Bounds on the spread of a 6a₁ hole in H₂PN

H₂PN is planar (yz), with P–N in that order along the twofold axis z. It has P–H = 1.43 Å, P–N = 1.52 Å and ∠HPN = 128°. Ĥ is the Coulomb Hamiltonian of 10 electrons (14 more are frozen) in 9 orbitals: 6a₁² 2b₂² 7a₁² 2b₁² 3b₂² of Hartree–Fock (RHF) in cc-pVDZ, and the 4 virtual combinations closest to the STO-3G space. Its rounded integrals define a finite-basis problem, not the continuum one. Energies are in eV, with totals counted from E(RHF) = −396.229 Eh. The Fock levels are 6a₁ −21.66 (50% on P), 2b₂ −16.20 (49% on H), 7a₁ −13.53 (78% on N), 2b₁ −11.03 (63% on P), 3b₂ −10.67 (81% on N), 3b₁ 5.25 (63% on N), 8a₁ 7.69 (48% on H), 4b₂ 12.30 (56% on P) and 9a₁ 17.61 (60% on P). Percentages are uncertified weights of orbitals on sets of like atoms and, below, of vectors in excitations i → a of the RHF determinant (only the largest are listed).

ψ is the lowest of 1408 ¹A₁ states (in C₂v). An electron is suddenly removed from 6a₁. Bound the probability F(t) that the ion is left less than t above ψ, from k Lanczos steps on the normalized hole state. Their diagonal and off-diagonal elements a_k and b_k are fixed by its first 2k energy moments (ψ comes from an untimed, verified diagonalization). Bounds are rounded outwards. Widths are taken from the printed bounds; other table entries, intermediate steps and diagnostics use unrounded values.

The 6a₁ spin orbital has occupation 0.9917, and its hole spreads over 2256 ²A₁ states with mean a₁ = 21.903, against Koopmans' 21.66. The variance, b₁² = 3.879², is 12% 7a₁ 2b₁ → 3b₁, 11% 2b₂ 3b₂ → 8a₁ and 9.6% 7a₁ 3b₂ → 4b₂. By Cantelli, F(18) ≤ 3.879²/(3.879² + 3.903²) < 0.498 and F(30) ≥ 8.097²/(3.879² + 8.097²) ≈ 0.813.

With a₂ = 34.257 and b₂ = 11.993, the orthonormal polynomials at t = 24 are p₁ = 2.097/3.879 = 0.5406 and p₂ = (−10.257×0.5406 − 3.879)/11.993 = −0.7858. So a line at 24 can hold at most 1/(1 + 0.5406² + 0.7858²) ≈ 0.524. It does so when the Lanczos matrix is extended to 3×3 with the diagonal element 24 − 11.993×0.5406/(−0.7858) ≈ 32.3, which gives the rounded weights 0.4617 at 18.8, 0.5237 at 24 and 0.0146 at 45.6. By the Chebyshev–Markov–Stieltjes inequalities, its weight below t, without and with that line, encloses the true one: F(24) is in [0.461, 0.986]. No gap is needed.

The chain goes on with (a, b) = (46.4, 16.9), (53.7, 25.7), …, and 32 steps take 150 ms. The table bounds F(t), and its last row the most that any cell of a fine partition of the energy axis can hold:
t | k = 1 | k = 2 | k = 4 | k = 8 | k = 16 | k = 32
18 | [0, 0.498] | [0, 0.324] | [0, 0.212] | [0, 0.160] | [0.002, 0.088] | [0.010, 0.076]
20 | [0, 0.807] | [0, 0.765] | [0, 0.758] | [0.005, 0.709] | [0.044, 0.593] | [0.079, 0.277]
21 | [0, 0.949] | [0, 0.946] | [0.062, 0.886] | [0.106, 0.860] | [0.213, 0.814] | [0.587, 0.727]
22 | [0, 1] | [0.083, 0.975] | [0.256, 0.926] | [0.372, 0.892] | [0.521, 0.846] | [0.677, 0.763]
23 | [0.073, 1] | [0.280, 0.982] | [0.429, 0.950] | [0.548, 0.913] | [0.665, 0.869] | [0.705, 0.834]
24 | [0.225, 1] | [0.461, 0.986] | [0.550, 0.968] | [0.647, 0.934] | [0.729, 0.895] | [0.766, 0.873]
26 | [0.527, 1] | [0.680, 0.991] | [0.700, 0.987] | [0.752, 0.971] | [0.799, 0.945] | [0.850, 0.911]
30 | [0.813, 1] | [0.843, 0.999] | [0.868, 0.996] | [0.891, 0.992] | [0.916, 0.987] | [0.938, 0.980]
any one line | ≤ 1 | ≤ 0.96 | ≤ 0.85 | ≤ 0.81 | ≤ 0.67 | ≤ 0.62

Diagonalization (uncertified) finds the main lines 0.057 at 18.19 (48% 3b₂² → 8a₁), 0.57 at 20.31 (53% 6a₁ hole), 0.055 at 21.26 (45% 7a₁ 2b₁ → 3b₁) and 0.058 at 23.13 (24% 7a₁ 3b₂² → 3b₁²). The widest interval left, at t = 20, is 0.31 eV from the line at 20.31. By k = 32, at least 38% of the 6a₁ hole is provably outside its strongest line.

For each hole, the same bounds on F at a window's two ends bound the weight in it:
hole | occupation | a₁ | b₁ | k | heaviest Ritz line | window | weight in it
6a₁ | 0.992 | 21.90 | 3.88 | 32 | 0.605 at 20.35 | 18 to 22 | [0.601, 0.753]
2b₂ | 0.989 | 16.49 | 4.31 | 32 | 0.862 at 15.25 | 13 to 17 | [0.885, 0.887]
7a₁ | 0.983 | 13.78 | 6.24 | 32 | 0.874 at 11.69 | 10 to 14 | [0.873, 0.874]
2b₁ | 0.959 | 11.95 | 3.28 | 32 | 0.962 at 11.38 | 9 to 13 | [0.961, 0.962]
3b₂ | 0.984 | 10.74 | 5.67 | 32 | 0.899 at 9.05 | 7 to 11 | [0.898, 0.899]